LiHe₃⁸⁺ as an even chain: a lower bound from the local energy of a combination of Slater functions

An electron moves around these fixed nuclei, with positions (x, y, z) in bohr:
  1: charge 3 at (0, 0, −0.659)
  2: charge 2 at (0, 0, 0.041)
  3: charge 2 at (0, 0, 0.741)
  4: charge 2 at (0, 0, 1.441)
E is the ground-state energy. In atomic units, without the constant repulsion between the nuclei, H = −∇²/2 + V, where V is the sum over the nuclei of −(charge)/(distance from the nucleus). Write Δ for ∇².
A variational calculation with many Gaussians gives E ≈ −10.71 (computed). The task is to prove a lower bound without a basis set.

Terms that are alike share a coefficient, and are written as sums:
  Σ is over all the nuclei
  Σ_A is over nucleus 1
  Σ_B is over nucleus 2
  Σ_C is over nucleus 3
  Σ_D is over nucleus 4
  Σ_K is over the pair (1, 2), 0.70 apart
  Σ_L is over the pair (2, 3), 0.70 apart
  Σ_M is over the pair (3, 4), 0.70 apart
Inside a sum, a is the electron's distance from the first nucleus and b from the second. So |∇a| = 1 and Δa = 2/a, and c = ∇a·∇b is the cosine of the angle between the directions to the two nuclei. Also r² = x² + y² + z².

For a positive function P, which may have cusps but no kink across a surface, the local energy of φ = P is
  W = Hφ/φ = V − ΔP/(2P).
For any state ψ, integration by parts gives ⟨ψ|H − W|ψ⟩ = ∫|∇ψ − ψ∇φ/φ|²/2 ≥ 0, so E ≥ inf W (Barta's inequality). If P is a linear combination of fixed functions, W ≥ a given bound is one linear constraint on the coefficients for each point, so the best bound comes from linear programs, and needs no integrals. Only a few constraints are active. Adding a multiple of f to P changes W at the rate ((V − W)f − Δf/2)/P. The sum of these rates, weighted by the active constraints' Lagrange multipliers, is the rate at which the best bound starts to change, so it gives the coefficient's sign. The exception is an f that outgrows P far away, as a negative coefficient would then make P negative. Limits are for ε → 0⁺. Where W diverges, the constraint is that its leading coefficient is not negative, and the rates are those of that coefficient. The rates use the printed coefficients. Multipliers and optimized values are only computed. The multipliers add up to 1, apart from those where W diverges, and negligible ones are left out. “Proved” means that P > 0 and W ≥ the bound were verified for all configurations by interval arithmetic on boxes, with 1/r as a coordinate far away, and with each pole bounded through its coefficient. Proved bounds are rounded down, and the gaps and their percentages come from the bounds and E as printed.

Far away, W tends to −k²/2 if P falls off as exp(−kr), so the bound can only approach E if k ≤ √(−2E) ≈ 4.63. Start with equal orbitals on all the nuclei, P = Σ(exp(−3.9a)). At a nucleus, W has a pole with coefficient 3.9/P minus the charge. For one nucleus of each kind:
  nucleus 1: P ≈ 1.070, coefficient 0.645
  nucleus 2: P ≈ 1.135, coefficient 1.436
  nucleus 3: P ≈ 1.135, coefficient 1.436
  nucleus 4: P ≈ 1.070, coefficient 1.645
No pole is negative, and E ≥ −14.2 is proved, which leaves a gap of 3.5 to the computed E. W is lowest at (0, 0, −0.34), 0.32 from nucleus 1, which is constraint (1).

Each new term comes from a scan of simple ones, with exponents and constants sized from the variational calculation. Every candidate in turn is added, with all the coefficients roughly optimized, and is set aside if that fails or makes them very large. One of the rest is picked by how close its bound comes to the computed E, with a penalty for a long formula. The other candidates shown are sampled afterwards, favouring those that gain, but leaving out any that beat it or nearly tie. Pairs of the candidates shown are tried too, though some may be skipped. A pair is kept only if it looks clearly better than those tried that include the term picked and have no tiny coefficient. The search also tries dropping a term that it added earlier. These tries are reported only when they are adopted.

Round 1. About 120 candidates are tried for a term βf, including these:
  f = Σ_K(exp(−5a − 5b)), Δf = Σ_K((−10/a − 10/b + 50 + 50c) exp(−5a − 5b)).
  f = Σ_K(exp(−0.78a − 3.12b)), Δf = Σ_K((−1.56/a − 6.24/b + 0.6084(17 + 8c)) exp(−0.78a − 3.12b)).
  f = z² exp(−6√(0.2 + r²)), Δf = (2 + 36r²z²/(0.2 + r²) + 6r²z²/((0.2 + r²)√(0.2 + r²)) − 42z²/√(0.2 + r²)) exp(−6√(0.2 + r²)).
  f = Σ_K(exp(−3.9a)/(0.5 + b)), Δf = Σ_K((−7.8/(a(0.5 + b)) + 15.21/(0.5 + b) − 2/(b(0.5 + b)²) + 7.8c/(0.5 + b)² + 2/(0.5 + b)³) exp(−3.9a)).
  f = Σ_L(exp(−1.95a − 1.95b)), Δf = Σ_L((−3.9/a − 3.9/b + 7.605(1 + c)) exp(−1.95a − 1.95b)).
  f = Σ_L(b exp(−3.9a)), Δf = Σ_L((2/b − 7.8b/a + 15.21b − 7.8c) exp(−3.9a)). It outgrows P far away, so β ≥ 0.
With all the coefficients optimized again:
  f | rate at (1) | best β | bound
  Σ_K(exp(−5a − 5b)) | 1.4 | 1.3 | −13.2
  Σ_K(exp(−0.78a − 3.12b)) | 2.0 | 0.74 | −13.3
  z² exp(−6√(0.2 + r²)) | 0.12 | 9.9 | −13.0
  Σ_K(exp(−3.9a)/(0.5 + b)) | 4.5 | 0.25 | −13.2
  Σ_L(exp(−1.95a − 1.95b)) | −0.46 | −0.22 | −14.0
  Σ_L(b exp(−3.9a)) | 0.86 | 0.29 | −14.0
Keep z² exp(−6√(0.2 + r²)), so that P = Σ(exp(−3.9a)) + βz² exp(−6√(0.2 + r²)).
With β = 10, E ≥ −13 is proved, which leaves a gap of 2.3.
At the optimum, the active constraints are:
  (1) (0.46, 0, −0.04), 0.47 from nucleus 2: multiplier 0.56
  (2) (0, 0, −0.34), 0.32 from nucleus 1: multiplier 0.44

Round 2. About 120 candidates are tried for a term γf, including these:
  f = Σ_B(exp(−6a)), Δf = Σ_B((36 − 12/a) exp(−6a)).
  f = Σ_C(a² exp(−6a)), Δf = Σ_C((6 − 36a + 36a²) exp(−6a)).
  f = Σ_M(exp(−0.78a − 3.12b)), Δf = Σ_M((−1.56/a − 6.24/b + 0.6084(17 + 8c)) exp(−0.78a − 3.12b)).
  f = Σ_B(a exp(−3.9a)), Δf = Σ_B((2/a − 15.6 + 15.21a) exp(−3.9a)). It outgrows P far away, so γ ≥ 0.
  f = Σ_L(b² exp(−3.9a)), Δf = Σ_L((6 − 7.8b²/a + 15.21b² − 15.6bc) exp(−3.9a)). It outgrows P far away, so γ ≥ 0.
  f = Σ_A(a exp(−6a)), Δf = Σ_A((2/a − 24 + 36a) exp(−6a)).
With all the coefficients optimized again:
  f | rates at (1), (2) | weighted sum | best γ | bound
  Σ_B(exp(−6a)) | −0.96, −1.2 | −1.1 | −0.41 | −12.49
  Σ_C(a² exp(−6a)) | −0.0071, −0.027 | −0.016 | −3.3 | −12.92
  Σ_M(exp(−0.78a − 3.12b)) | −0.054, −0.029 | −0.043 | no gain (meaning under about 1% of what is left to gain)
  Σ_B(a exp(−3.9a)) | 1.8, 0.20 | 1.1 | 0.95 | −12.38
  Σ_L(b² exp(−3.9a)) | 2.2, 1.2 | 1.8 | 0.34 | −12.69
  Σ_A(a exp(−6a)) | −0.087, 0.42 | 0.14 | 0.60 | −12.91
Keep Σ_B(a exp(−3.9a)), so that P = Σ(exp(−3.9a)) + βz² exp(−6√(0.2 + r²)) + γ Σ_B(a exp(−3.9a)).
With γ = 0.9 and β = 19, E ≥ −12.39 is proved, which leaves a gap of 1.7.
At the optimum, the active constraints are:
  (1) (0, 0, −0.468), 0.19 from nucleus 1: multiplier 0.67
  (2) (0.37, 0, −0.04), 0.38 from nucleus 2: multiplier 0.33

Round 3. So far k = 3.9. Try other values in P = Σ(exp(−ka)) + βz² exp(−6√(0.2 + r²)) + γ Σ_B(a exp(−ka)), optimizing the coefficients for each:
  k = 3.3: −14.10
  k = 3.7: −12.51
  k = 3.9: −12.38
  k = 4: −12.33
  k = 4.3: −12.49
  k = 4.6: −13.12
Keep k = 4, so that P = Σ(exp(−4a)) + βz² exp(−6√(0.2 + r²)) + γ Σ_B(a exp(−4a)).
With γ = 1.2 and β = 20, E ≥ −12.37 is proved, which leaves a gap of 1.7.

Round 4. About 120 candidates are tried for a term δf, including these:
  f = Σ_K((b − a) exp(−4b)), Δf = Σ_K((−2/a + 2/b − 16 + 8a/b − 16a + 16b + 8c) exp(−4b)).
  f = Σ_B(a exp(−10a)), Δf = Σ_B((2/a − 40 + 100a) exp(−10a)).
  f = Σ_K(exp(−2a − 2b)), Δf = Σ_K((−4/a − 4/b + 8 + 8c) exp(−2a − 2b)).
  f = Σ_L(exp(−2a − 2b)), Δf = Σ_L((−4/a − 4/b + 8 + 8c) exp(−2a − 2b)).
  f = Σ_D(a² exp(−4a)), Δf = Σ_D((6 − 24a + 16a²) exp(−4a)). It outgrows P far away, so δ ≥ 0.
  f = Σ_L(exp(−4b)/(1 + a)), Δf = Σ_L((−8/(b(1 + a)) + 16/(1 + a) − 2/(a(1 + a)²) + 8c/(1 + a)² + 2/(1 + a)³) exp(−4b)).
With all the coefficients optimized again:
  f | best δ | bound
  Σ_K((b − a) exp(−4b)) | 0.37 | −12.00
  Σ_B(a exp(−10a)) | −1.2 | −12.23
  Σ_K(exp(−2a − 2b)) | 0.41 | −12.06
  Σ_L(exp(−2a − 2b)) | −0.56 | −12.15
  Σ_D(a² exp(−4a)) | no gain
  Σ_L(exp(−4b)/(1 + a)) | −0.61 | −12.23
Keep Σ_K((b − a) exp(−4b)), so that P = Σ(exp(−4a)) + βz² exp(−6√(0.2 + r²)) + γ Σ_B(a exp(−4a)) + δ Σ_K((b − a) exp(−4b)).
With δ = 0.37, γ = 0.7 and β = 11, E ≥ −12.01 is proved, which leaves a gap of 1.3.
At the optimum, the active constraints are:
  (1) (0, 0, 1.08), 0.34 from nucleus 3: multiplier 0.78
  (2) (0, 0, 0.29), 0.25 from nucleus 2: multiplier 0.08
  (3) (0.43, 0, 0.03), 0.43 from nucleus 2: multiplier 0.07
  (4) (0, 0, −0.43), 0.23 from nucleus 1: multiplier 0.07

Round 5. About 110 candidates are tried for a term ηf, including these:
  f = Σ_K(exp(−2a − 4b)), Δf = Σ_K((−4/a − 8/b + 20 + 16c) exp(−2a − 4b)).
  f = Σ_M((a² − b²) exp(−6a)), Δf = Σ_M((−36a + 12b²/a + 36a² − 36b² + 24bc) exp(−6a)).
  f = Σ_L(ab exp(−2a − 2b)), Δf = Σ_L((2a/b + 2b/a − 8a − 8b + 2c + 8ab − 4ac − 4bc + 8abc) exp(−2a − 2b)). It outgrows P far away, so η ≥ 0.
  f = Σ_M(b exp(−4a)), Δf = Σ_M((2/b − 8b/a + 16b − 8c) exp(−4a)).
  f = Σ_M(exp(−2a − 2b)), Δf = Σ_M((−4/a − 4/b + 8 + 8c) exp(−2a − 2b)).
  f = Σ_M((a − b)² exp(−2a − 2b)), Δf = Σ_M((4(a − b)/a − 4(a − b)²/a − 4(a − b)/b − 4(a − b)²/b + 4(1 − c) + 8(1 + c)(a − b)²) exp(−2a − 2b)).
  f = Σ_M(exp(−5a − 5b)), Δf = Σ_M((−10/a − 10/b + 50 + 50c) exp(−5a − 5b)).
With all the coefficients optimized again:
  f | rates at (1), (2), (3), (4) | weighted sum | best η | bound
  Σ_K(exp(−2a − 4b)) | −0.0147, −0.507, −0.297, 1.01 | −0.0021 | no gain
  Σ_M((a² − b²) exp(−6a)) | 2.1, 0.34, 0.22, 0.048 | 1.7 | 0.31 | −11.91
  Σ_L(ab exp(−2a − 2b)) | −0.0032, −0.25, 0.33, −0.16 | −0.011 | no gain
  Σ_M(b exp(−4a)) | −3.2, −0.61, −0.21, −0.28 | −2.6 | −0.051 | −11.94
  Σ_M(exp(−2a − 2b)) | 3.9, −0.51, −0.15, −0.045 | 3.0 | 0.020 | −11.96
  Σ_M((a − b)² exp(−2a − 2b)) | −1.9, −0.12, −0.039, −0.021 | −1.5 | −2.4 | −11.86
  Σ_M(exp(−5a − 5b)) | 1.5, −0.023, −0.0014, −0.000019 | 1.2 | 0.055 | −11.96
Keep Σ_M((a − b)² exp(−2a − 2b)), so that P = Σ(exp(−4a)) + βz² exp(−6√(0.2 + r²)) + γ Σ_B(a exp(−4a)) + δ Σ_K((b − a) exp(−4b)) + η Σ_M((a − b)² exp(−2a − 2b)).
With η = −2.4, δ = 0.4, γ = 0.8 and β = 12, E ≥ −11.89 is proved, which leaves a gap of 1.2.
At the optimum, the active constraints are:
  (1) (0, 0, −0.445), 0.21 from nucleus 1: multiplier 0.44
  (2) (0.44, 0, 0.01), 0.44 from nucleus 2: multiplier 0.43
  (3) (0, 0, 0.45), 0.29 from nucleus 3: multiplier 0.13
  (4) (ε, 0, 0.041), on nucleus 2: the coefficient of 1/ε in W, multiplier 0.32

Round 6. About 110 candidates are tried for a term ζf, including these:
  f = Σ_C(a exp(−4a)), Δf = Σ_C((2/a − 16 + 16a) exp(−4a)).
  f = Σ_K(exp(−4a − 2b)), Δf = Σ_K((−8/a − 4/b + 20 + 16c) exp(−4a − 2b)).
  f = Σ_K(a² exp(−4b)), Δf = Σ_K((6 − 8a²/b + 16a² − 16ac) exp(−4b)). It outgrows P far away, so ζ ≥ 0.
With all the coefficients optimized again:
  f | rates at (1), (2), (3), (4) | weighted sum | best ζ | bound
  Σ_C(a exp(−4a)) | −0.16, −0.012, 0.55, −0.10 | −0.036 | no gain
  Σ_K(exp(−4a − 2b)) | 2.7, −0.28, −0.14, −0.0019 | 1.0 | 0.83 | −11.43
  Σ_K(a² exp(−4b)) | −1.05, 0.466, 0.919, 1.17 | 0.23 | 0.30 | −11.81
Keep Σ_K(exp(−4a − 2b)), so that P = Σ(exp(−4a)) + βz² exp(−6√(0.2 + r²)) + γ Σ_B(a exp(−4a)) + δ Σ_K((b − a) exp(−4b)) + η Σ_M((a − b)² exp(−2a − 2b)) + ζ Σ_K(exp(−4a − 2b)).
With ζ = 0.8, η = −0.8, δ = −0.1, γ = 1.99 and β = 15.6, E ≥ −11.45 is proved, which leaves a gap of 0.74.

So far, P = Σ(exp(−4a)) + 15.6z² exp(−6√(0.2 + r²)) + 1.99 Σ_B(a exp(−4a)) − 0.1 Σ_K((b − a) exp(−4b)) − 0.8 Σ_M((a − b)² exp(−2a − 2b)) + 0.8 Σ_K(exp(−4a − 2b))
gives E ≥ −11.45. The gap is 6.9% of the binding energy, −E.

The search went further. Those steps are left out, as each gained little or was not proved, but they did lead to a better bound. The best one proved is E ≥ −11.36, which leaves a gap of 0.65, and comes from
  P = Σ(exp(−4a)) + 16.4z² exp(−6√(0.2 + r²)) + 2 Σ_B(a exp(−4a)) − Σ_M((a − b)² exp(−2a − 2b)) + 0.7 Σ_K(exp(−4a − 2b)) − 0.4 Σ_B(a exp(−10a)).